Boundary terms in a cluster bound for the t–J–V model on a chain with triangles, hexagons and four sites per cell at n = 3/4

Spin-½ electrons move on an infinite one-dimensional lattice with sites A, B, C and D in each cell, and the operators c are projected so that no site is doubly occupied. Each cell's bonds, with the far end's cell offset in brackets, are of five types:
  α: A–C
  β: A–D
  γ: B–C
  δ: C–D
  ζ: A–B(1), B–A(1)
Coordination numbers are 4 for A, 3 for B and C, and 2 for D.

  H = Σ_bonds [−t T_ij + V n_i n_j + J(S_i·S_j − (1/4) n_i n_j)],

with T_ij = Σ_σ (c†_iσ c_jσ + h.c.), n_i = n_i↑ + n_i↓ and S_i the spin at i. Here t = −1, V = 3 and J = 0.4. There are n = 3/4 electrons per site, or 3 per cell, and e is the ground-state energy per site.

Take the cluster B0 C0 A1 C1 D1 B2, with sites numbered 1 to 6 in that order. Sites are named by position, so B1 is site B of cell 1. Which equalities between the means of equivalent operators raise its lower bound on e most, starting from equal weights?

Bounds are rounded outwards (lower ones down, upper ones up). Gaps and percentages come from the printed numbers.

Averaging a ground state over the lattice's symmetries keeps its energy and gives equivalent terms equal means. So if a cluster operator h has the same total coefficient, for each type of term, as one cell of H − μ Σ n_i, then 4e − 3μ = ⟨h⟩, which is at least the lowest level λ of h over all sectors of particle number and Sᶻ. Each bound has its own best μ, and a cluster's means refer to a mixture of the lowest states of h with the right density. The cluster has the bonds α 34, β 35, γ 12, δ 45, ζ 13 36. Equal weights give
  h = (T_12 + T_13 + T_34 + T_35 + T_36 + T_45) + 0.4(S_1·S_2 + S_1·S_3 + S_3·S_4 + S_3·S_5 + S_3·S_6 + S_4·S_5) + 2.9(n_1 n_2 + n_1 n_3 + n_3 n_4 + n_3 n_5 + n_3 n_6 + n_4 n_5) − μ[(n_3 + n_5) + 0.5(n_1 + n_2 + n_4 + n_6)],
and e ≥ 1.0255 at μ ≈ 9.16. The largest sector has 90 states. Some of the means that should agree are (uncertified)
  T_13 −0.547, T_36 −0.209;
  S_1·S_3 −0.015, S_3·S_6 −0.263;
  n_1 n_3 0.118, n_3 n_6 0.481;
  n_1 0.553, n_6 0.977;
  n_2 0.941, n_4 0.564.

Upper bounds come from trial states. Uncorrelated sites, filled at random, have energy 783/320. A Fermi sea with one fixed spin direction on each site (a net spin of 0.13 per site) gives e ≤ 1.2516. Matrix-product states of bond dimension 16, 40 and 100 give e ≤ 1.1720, 1.1709 and 1.1706. A gap is the distance from a lower bound to 1.1706, relative to the energy 783/320 − 1.1706 ≈ 1.2763 gained over the uncorrelated sites.

If operators F and G are equivalent in the lattice, a multiple of F − G may be added to h, and the best one forces ⟨F⟩ = ⟨G⟩. We write S_ij = ½ c†_i σ c_j + h.c. (σ being the Pauli matrices). For the five types of operator whose means disagree most, among simple ones on up to three orbitals, imposing just the most violated relation gives
  n_6 − n_1, with mean 0.424: e ≥ 1.0944;
  n_5 n_6 − n_1 n_5, with mean 0.410: e ≥ 1.0933;
  n_2 − n_4, with mean 0.377: e ≥ 1.0645;
  n_1 T_36 − n_6 T_13, with mean 0.370: e ≥ 1.0505;
  n_3 n_6 − n_1 n_3, with mean 0.363: e ≥ 1.0845.
Each step below makes such trials and keeps the best, reoptimizing all coefficients. An arrow is a translation, and ~ another symmetry.
step | F | G | their sites | ⟨F⟩, ⟨G⟩ before | both after | lower bound | its rise as a share of the starting gap
1 | n_6 | n_1 | B2 → B0 | 0.977, 0.553 | 0.907 | 1.0944 | 47%
2 | n_2 | n_4 | C0 → C1 | 0.963, 0.833 | 0.912 | 1.1013 | 4.8%
3 | T_13 | T_36 | B0 A1 ~ A1 B2 | −0.334, −0.408 | −0.369 | 1.1027 | 1.0%
4 | S_5·S_6 | S_1·S_5 | D1 B2 ~ B0 D1 | 0.036, −0.0003 | 0.013 | 1.1028 | 0.1%
5 | n_4 n_5 n_6 | n_1 n_4 n_5 | C1 D1 B2 ~ B0 C1 D1 | 0.861, 0.853 | 0.854 | 1.1039 | 0.8%
6 | n_1 S_4·S_5 | n_6 S_4·S_5 | B0 C1 D1 ~ B2 C1 D1 | −0.628, −0.631 | −0.628 | 1.1041 | 0.1%
7 | S_6·S_34 | S_1·S_34 | B2 A1 C1 ~ B0 A1 C1 | 0.029, 0.021 | 0.025 | 1.1041 | 0%
8 | S_1·S_36 | S_6·S_13 | B0 A1 B2 ~ B2 B0 A1 | 0.038, 0.031 | 0.031 | 1.1042 | 0.1%

Steps 4, 5, 6, 7 and 8 bring in operators that h did not contain. Rounded to three decimals, the final certificate, at μ = 6.739, adds to h
  1.708(n_6 − n_1) + 0.442(n_2 − n_4) + 0.284(T_13 − T_36) + 0.004(S_5·S_6 − S_1·S_5) + 0.58(n_4 n_5 n_6 − n_1 n_4 n_5) + 0.494(n_1 S_4·S_5 − n_6 S_4·S_5) + 0.033(S_6·S_34 − S_1·S_34) + 0.036(S_1·S_36 − S_6·S_13).
With 0, 1, 2, … electrons the lowest levels are about 0.00, −8.13, −13.40, −15.800, −15.800, −15.800, −10.50. The proved minimum gives e ≥ [−15.8004 + 6.739 × 3]/4 ≥ 1.1041. A separate certificate, not shown, has less rounded coefficients, and its own minimum over all particle numbers gives 1.1042.

Optimizing the weights of H's terms imposes 5 relations and gives 1.1035. Whole families add to that:
family | more relations | lower bound | share of that gap closed
+ n_k S_i·S_j | 12 | 1.1041 | 0.9%
+ S_k·S_ij | 12 | 1.1041 | 0.9%
+ n_k T_ij | 12 | 1.1039 | 0.6%
+ n_k n_i n_j | 3 | 1.1038 | 0.4%
+ n_i n_j | 2 | 1.1038 | 0.4%
+ T_ij | 2 | 1.1037 | 0.3%
+ S_i·S_j | 2 | 1.1036 | 0.1%
+ the families on up to two orbitals together | 6 | 1.1040 | 0.7%
+ the families on up to three orbitals together | 45 | 1.1048 | 1.9%
The single families' largest mismatches at the optimized weights are n_1 S_5·S_6 0.036 against n_6 S_1·S_5 −0.011; S_6·S_34 0.039 against S_1·S_34 0.012; n_1 T_46 −0.016 against n_6 T_14 −0.031; n_4 n_5 n_6 0.856 against n_1 n_4 n_5 0.854; n_4 n_6 0.867 against n_1 n_4 0.866; T_46 −0.010 against T_14 −0.025; S_5·S_6 0.040 against S_1·S_5 −0.011.
The last row took 0.8 s from a warm start, and the eight chosen relations reach 99.2% of its gain over their starting point.

The gap 0.0658 of the best bound splits among the terms of H by the difference of their uncertified means:
term | coefficient per site | mean in the bound | in the best trial state | part of the gap
T_ij on α bonds | 0.25 | −0.4383 | −0.4681 | −0.0075
S_i·S_j on α bonds | 0.1 | −0.0097 | −0.0015 | 0.0008
n_i n_j on α bonds | 0.725 | 0.0875 | 0.0675 | −0.0145
T_ij on β bonds | 0.25 | −0.1947 | −0.2718 | −0.0193
S_i·S_j on β bonds | 0.1 | −0.0409 | −0.0229 | 0.0018
n_i n_j on β bonds | 0.725 | 0.1481 | 0.1097 | −0.0278
T_ij on γ bonds | 0.25 | −0.0925 | −0.0256 | 0.0167
S_i·S_j on γ bonds | 0.1 | −0.6343 | −0.5582 | 0.0076
n_i n_j on γ bonds | 0.725 | 0.8545 | 0.8921 | 0.0273
T_ij on δ bonds | 0.25 | 0.0283 | −0.0139 | −0.0106
S_i·S_j on δ bonds | 0.1 | −0.6628 | −0.3169 | 0.0346
n_i n_j on δ bonds | 0.725 | 0.9030 | 0.9112 | 0.0059
T_ij on ζ bonds | 0.5 | −0.3676 | −0.2683 | 0.0497
S_i·S_j on ζ bonds | 0.2 | −0.0123 | −0.0065 | 0.0012
n_i n_j on ζ bonds | 1.45 | 0.1070 | 0.1069 | −0.0001

Result: 1.1048 ≤ e ≤ 1.1706, a gap of 5.2%. The lower bound comes from adding the families on up to three orbitals together, by a separate certificate that is not shown. The best mean-field energy found, 1.2516, is too high by 0.0810 to 0.1468.